A ring of 15 squares around 1/10 of a flux quantum

· A · · · ·
B C D E F G
H I ○ ○ J K
· L M N O ·

A flux f = 1/10 threads the hole ○, and the lettered unit squares are field-free, with Neumann walls. Bound the lowest eigenvalue λ₁ of the continuum magnetic Laplacian.

Bounds, including those on the difference between two levels, are rounded outwards (lower ones down, upper ones up). Gaps and that difference come from the printed bounds.

For an upper bound, let ψ have constant modulus, and let its phase change only across the strips from the hole to the outside: D, E, M and N of length 1; HI and JK of length 2. They add like resistors, to Σ1/length = 5, so λ₁ ≤ (π/5)²/(15×5) ≤ 0.00527.

From below, split ψ into its means on the squares and a remainder, which costs at least π². That gives 1/λ₁ ≤ 1/a + 1/π², where a is the lowest level of the squares' graph Laplacian, with the phase π/5 on LM. Less 0.00276, that matrix has these Gaussian pivots:

square | neighbours | diagonal | pivot
A | C | 0.99724 | 0.997
B | C H | 1.99724 | 1.997
C | A B D I | 3.99724 | 2.494
D | C E | 1.99724 | 1.596
E | D F | 1.99724 | 1.371
F | E G J | 2.99724 | 2.268
G | F K | 1.99724 | 1.556
H | B I | 1.99724 | 1.354
I | C H L | 2.99724 | 1.214
J | F K O | 2.99724 | 2.410
K | G J | 1.99724 | 0.655
L | I M | 1.99724 | 1.141
M | L N | 1.99724 | 1.121
N | M O | 1.99724 | 1.105
O | J N | 1.99724 | 7.1×10⁻⁵

All 15 are positive, so a > 0.00276 and λ₁ ≥ 0.00275. On Crouzeix–Raviart triangles of diameter h:

h | edges | Liu's bound | linear Ritz | gap/Ritz | time
1 | 103 | 0.00304 | 0.00383 | 21% | 10 ms
1/2 | 386 | 0.00324 | 0.00357 | 9.2% | 20 ms
1/4 | 1492 | 0.00333 | 0.00347 | 4.0% | 40 ms
1/8 | 5864 | 0.003373 | 0.003424 | 1.5% | 0.2 s

Given Liu's bound on a higher level, Lehmann–Goerisch with quartic elements encloses two.

f | graph bound | given | λ₁ | λ₂ | strips' bound
1/10 | 0.00275 | λ₃ ≥ 0.498 | 0.003397 to 0.003398 | 0.2089 to 0.2090 | π²/1875 ≤ 0.00527
1/5 | 0.0108 | λ₃ ≥ 0.527 | 0.01350 to 0.01351 | 0.1828 to 0.1829 | 4π²/1875 ≤ 0.0211
3/10 | 0.0243 | λ₃ ≥ 0.561 | 0.02999 to 0.03001 | 0.1495 to 0.1496 | 3π²/625 ≤ 0.0474
2/5 | 0.0421 | λ₃ ≥ 0.589 | 0.05210 to 0.05211 | 0.1156 to 0.1157 | 16π²/1875 ≤ 0.0843
9/20 | 0.0516 | λ₃ ≥ 0.597 | 0.06430 to 0.06431 | 0.1003 to 0.1004 | 27π²/2500 ≤ 0.107
1/2 | 0.0574 | λ₃ ≥ 0.6 | 0.07218 to 0.07219 | 0.09135 to 0.09137 | π²/75 ≤ 0.132

At f = 1/2 they avoid crossing by 0.0191 to 0.0192, and the lower quartic state has these probabilities, in percent and uncertified:

   · 13.1    ·    ·    ·    ·
12.2 11.7 10.2  7.5  5.0  4.4
11.1  9.3    ○    ○  2.8  3.6
   ·  5.9  2.3  0.2  0.7    ·